Building a superpotential for a string-breaking potential for bottomonium, one function at a time

In the continuum in three dimensions, H = −0.2∇² + V(r), in GeV and GeV⁻¹, for two quarks of mass 5, with V(r) = −0.5/r + 4(1 − e^(−0.05r)). Bound the lowest level E with ℓ = 2 and with ℓ = 4 by factorizing H. Errors are relative to the binding energy below V(∞) = 4.

Bounds are rounded outwards (lower ones down, upper ones up). Errors come from the printed numbers, unless stated otherwise; those marked "under" are worst cases, rounded up.

For ℓ = 2 and any φ(r), let A = d/dr − 3/r + φ. On reduced radial functions H = 0.2A†A + L, where L = V + 0.2(φ′ + 6φ/r − φ²), so E ≥ inf L (Barta), as A†A ≥ 0. If the solution of Au = 0 has a finite norm and energy, it gives the upper bound ⟨L⟩. Maximizing inf L is a convex problem. Of 27 candidate terms, each step adds the one that does best and can be rounded and proved in interval arithmetic, with near ties going to the shorter formula. A few of the others, picked by rank, are compared with it, using unrounded and uncertified optima. The tables give each step's bounds, L at a few radii, and the time to round and prove the lower bound. Errors are measured from the middle of the node count's interval.

1. Alone, a constant leaves an error of 1.6%. Using 1/(10 + r) instead would make it 1.4 times as large, and using e^(−0.1r) instead would make it 1.5 times as large. With φ = 1.3, L = 1.06/r + 3.662 − 4e^(−0.05r) ≥ 0.555, tightest at r ≈ 2.4. Here u = r³ exp(−1.3r).
2. Adding e^(−0.2r) removes 99% of the error. That gain would be 99% as large with r/(100 + r²), 98% with r e^(−0.1r) and under 1% with 1/r. With φ = 2.52 − 2.083e^(−0.2r), L = 2.524/r + 2.72992 − 4e^(−0.05r) − 2.4996e^(−0.2r)/r + 2.182984e^(−0.2r) − 0.8677778e^(−0.4r) ≥ 0.60778, tightest at r ≈ 2.8. Here u = r³ exp(−2.52r − 10.415e^(−0.2r)).
3. Adding r e^(−0.04r²) removes 74% of the error. That gain would be 94% as large with r e^(−0.1r), 79% with e^(−0.1r) and 23% with 1/r. With φ = 2.63 − 2.184e^(−0.2r) − 0.02383r e^(−0.04r²), L = 2.656/r + 2.61662 − 4e^(−0.05r) − 2.6208e^(−0.2r)/r + 2.384928e^(−0.2r) − 0.033362e^(−0.04r²) + 0.02506916r e^(−0.04r²) + 0.00038128r²e^(−0.04r²) − 0.9539712e^(−0.4r) − 0.020817888r e^(−0.04r(5 + r)) − 0.00011357378r²e^(−0.08r²) ≥ 0.60836, tightest at r ≈ 1.8 and 3.4.
4. Adding r/(100 + r²) removes 90% of the error. That gain would be 99% as large with 1/(5 + r). With φ = 3.12 − 2.6931e^(−0.2r) − 0.03296r e^(−0.04r²) − 6.9524r/(100 + r²), φ′ = 0.53862e^(−0.2r) + 0.0013184(2r² − 25)e^(−0.04r²) + 6.9524(10 + r)(r − 10)/(100 + r²)² and L ≥ 0.608544, tightest at r ≈ 1.4, 2.6 and 4.3.

A validated node count gives 0.60856361 < E < 0.60856362.
step | lower | error | upper | error | L(0.9) | L(1.8) | L(2.6) | L(3.5) | L(5) | time
1 | 0.555 | 1.6% | 0.621 | 0.37% | 1.016 | 0.595 | 0.557 | 0.607 | 0.759 | 10 ms
2 | 0.60778 | 0.023% | 0.608578 | 0.00042% | 0.60850 | 0.60820 | 0.60785 | 0.60863 | 0.6212 | 50 ms
3 | 0.60836 | 0.0060% | 0.60856435 | 0.000022% | 0.61254 | 0.60836 | 0.60845 | 0.60837 | 0.61092 | 0.1 s
4 | 0.608544 | 0.00058% | 0.608563631 | under 7×10⁻⁷% | 0.608955 | 0.608558 | 0.608544 | 0.608561 | 0.608699 | 0.2 s

Refitting without one term multiplies the final unrounded error by 66 (a constant), 55 (e^(−0.2r)), 30 (r e^(−0.04r²)) and 11 (r/(100 + r²)). At step 4 the dual optimum (uncertified), the lowest-energy distribution that these terms can't rule out, puts probabilities 0.195, 0.662 and 0.143 at r ≈ 1.40, 2.63 and 4.23. Its ⟨r⟩ ≈ 2.62 and ⟨V⟩ ≈ 0.276 compare with the true 2.62 and 0.275.

For ℓ = 4, L = V + 0.2(φ′ + 10φ/r − φ²).

1. Alone, a constant leaves an error of 1.4%. Using 1/(10 + r) instead would make it 1.5 times as large, and using e^(−0.1r) instead would make it 1.6 times as large. With φ = 1.4, L = 2.3/r + 3.608 − 4e^(−0.05r) ≥ 0.905, tightest at r ≈ 3.7. Here u = r⁵ exp(−1.4r).
2. Adding r/√(100 + r²) removes 97% of the error. That gain would be 98% as large with e^(−0.1r). With φ = 0.48 + 2.515r/√(100 + r²), L = 0.46/r + 3.95392 − 4e^(−0.05r) + 5.533/√(100 + r²) − 0.48288r/√(100 + r²) − 1.265045r²/(100 + r²) − 0.503r²/(100 + r²)^(3/2) ≥ 0.9469, tightest at r ≈ 3.3 and 6.2. Here u = r⁵ exp(−0.48r − 2.515√(100 + r²)).
3. Adding r/√(4 + r²) removes 89% of the error. That gain would be 93% as large with 1/(2 + r). With φ = 0.265 + 2.376r/√(100 + r²) + 0.29484r/√(4 + r²), φ′ = 237.6/(100 + r²)^(3/2) + 1.17936/(4 + r²)^(3/2) and L ≥ 0.94798, tightest at r ≈ 3.1 and 4.9.

A validated node count gives 0.94810855 < E < 0.94810856.
step | lower | error | upper | error | L(2) | L(2.9) | L(3.8) | L(4.8) | L(7) | time
1 | 0.905 | 1.4% | 0.960 | 0.39% | 1.139 | 0.941 | 0.905 | 0.941 | 1.118 | 10 ms
2 | 0.9469 | 0.040% | 0.948128 | 0.00064% | 0.9619 | 0.9475 | 0.9473 | 0.9477 | 0.9477 | 60 ms
3 | 0.94798 | 0.0042% | 0.94810902 | 0.000015% | 0.94882 | 0.94799 | 0.94805 | 0.94799 | 0.95215 | 0.2 s

At step 3 the dual optimum (uncertified), the lowest-energy distribution that these terms can't rule out, puts probabilities 0.0018, 0.5326 and 0.4656 at r ≈ 0.714, 3.02 and 4.86. Its ⟨r⟩ ≈ 3.87 and ⟨V⟩ ≈ 0.563 compare with the true 3.87 and 0.563.

These factorizations alone put the excitation energy between 0.33941 and 0.33957.